Flux 0 or π in the spinless t–V model on the distorted diamond chain

Spinless fermions move on an infinite one-dimensional lattice with sites A, B and C in each cell. Each cell's bonds, with the far end's cell offset in brackets, are of two types:
  α (strong sides): A–B, C–A(1), with t = 1, V = 1
  β (weak sides): A–C, B–A(1), with t = 0.3, V = 0.3
Coordination numbers are 4 for A, and 2 for B and C.

  H = Σ_bonds [−t T_ij + V n_i n_j],

with T_ij = c†_i c_j + h.c. and n_i = c†_i c_i. In a second model t has the opposite sign on C–A(1), in every cell. Which has the lower ground-state energy per site e, at n = 1/6, 1/3, 1/2, 2/3 and 5/6 fermions per site?

Bounds are rounded outwards (lower ones down, upper ones up). Gaps come from the printed numbers.

Only the product of signs around a ring matters. The mean diagonal element of the k-th power of the matrix −t_ij sums closed walks of k steps. For k = 2 to 6 it is 109/75, 0, 13681/3750, 0 and 1883629/187500 in the first model, and 109/75, 0, 11881/3750, 0 and 1295029/187500 in the second, so rings of four sites tell them apart.

Lower bounds come from Anderson's argument. In a symmetry-averaged state equivalent terms have equal means, so one cell of H − μ Σ n_i has the same mean as any cluster operator h with the same total coefficient for each type of term. That mean is at least the lowest level of h over all particle numbers. The equivalent sites are B ~ C. In the second model the symmetries may change signs of c, so within a type a hopping on a reversed bond counts with a minus sign. The coefficients are optimized on the sites A0 B0 C0 A1 B1 C1, and then on A0 B0 C0 A1 B1 C1 A2 B2 C2 A3 B3 C3 A4, in 3 s a point. Sites are named by position, so B1 is site B of cell 1. Upper bounds are from matrix-product states of bond dimension up to 56. The gap between the two is given relative to the energy that the upper bound gains over uncorrelated sites, filled at random.

For the first model at n = 1/2, with sites numbered from 1 as listed, the coefficients on six sites, at μ = 0.501, round to
  h = −0.048 T_12 − 0.859 T_34 − 1.093 T_45 − 0.012 T_13 − 0.282 T_24 − 0.306 T_46 − 0.079 n_1 n_2 + 1.5 n_3 n_4 + 0.579 n_4 n_5 + 0.034 n_1 n_3 + 0.533 n_2 n_4 + 0.033 n_4 n_6 + 0.025 n_1 − 0.526 n_4 − 0.185 n_2 − 0.575 n_3 − 0.227 n_5 − 0.015 n_6.
With 0, 1, 2, … fermions the lowest levels are about 0.00, −1.896, −1.897, −1.893, −1.897, −1.897, 1.10. The proved minimum gives e ≥ [−1.8974 + 0.501 × 1.5]/3 ≥ −0.3820.

For the second, the coefficients on six sites, at μ = 0.502, round to
  h = −0.055 T_12 + 1.033 T_34 − 0.912 T_45 − 0.001 T_13 − 0.28 T_24 − 0.319 T_46 − 0.12 n_1 n_2 + 0.834 n_3 n_4 + 1.286 n_4 n_5 + 0.089 n_1 n_3 + 0.517 n_2 n_4 − 0.006 n_4 n_6 + 0.017 n_1 − 0.519 n_4 − 0.162 n_2 − 0.367 n_3 − 0.478 n_5 + 0.003 n_6.
The levels are about 0.00, −1.899, −1.899, −1.899, −1.899, −1.899, 1.09. The proved minimum gives e ≥ [−1.8995 + 0.502 × 1.5]/3 ≥ −0.3822.

The table's other lower bounds, including all those on 13 sites, come from separate certificates that are not shown. Unless stated otherwise, what follows uses the better lower bound in each row.
n | model | lower bound, 6 sites | lower bound, 13 sites | upper bound | uncorrelated sites | gap
1/6 | first | −0.3065 | −0.2862 | −0.2824 | 0.0241 | 1.2%
1/6 | second | −0.2463 | −0.2462 | −0.2460 | 0.0241 | 0.074%
1/3 | first | −0.4643 | −0.4558 | −0.4556 | 0.0963 | 0.036%
1/3 | second | −0.4645 | −0.4643 | −0.4642 | 0.0963 | 0.018%
1/2 | first | −0.3820 | −0.3749 | −0.3674 | 0.2167 | 1.3%
1/2 | second | −0.3822 | −0.3812 | −0.3770 | 0.2167 | 0.71%
2/3 | first | −0.2978 | −0.2915 | −0.2913 | 0.3852 | 0.030%
2/3 | second | −0.2979 | −0.2978 | −0.2977 | 0.3852 | 0.015%
5/6 | first | 0.2166 | 0.2360 | 0.2390 | 0.6019 | 0.83%
5/6 | second | 0.2727 | 0.2727 | 0.2728 | 0.6019 | 0.030%

The second energy minus the first lies, at
  n = 1/6: between −0.2462 + 0.2824 = 0.0362 and −0.2460 + 0.2862 = 0.0402, so the first model is lower.
  n = 1/3: between −0.4643 + 0.4556 = −0.0087 and −0.4642 + 0.4558 = −0.0084, so the second model is lower.
  n = 1/2: between −0.3812 + 0.3674 = −0.0138 and −0.3770 + 0.3749 = −0.0021, so the second model is lower.
  n = 2/3: between −0.2978 + 0.2913 = −0.0065 and −0.2977 + 0.2915 = −0.0062, so the second model is lower.
  n = 5/6: between 0.2727 − 0.2390 = 0.0337 and 0.2728 − 0.2360 = 0.0368, so the first model is lower.
The 6-site bounds already decide n = 1/6 and 5/6. By continuity the two energies cross between n = 1/6 and 1/3, and between n = 2/3 and 5/6.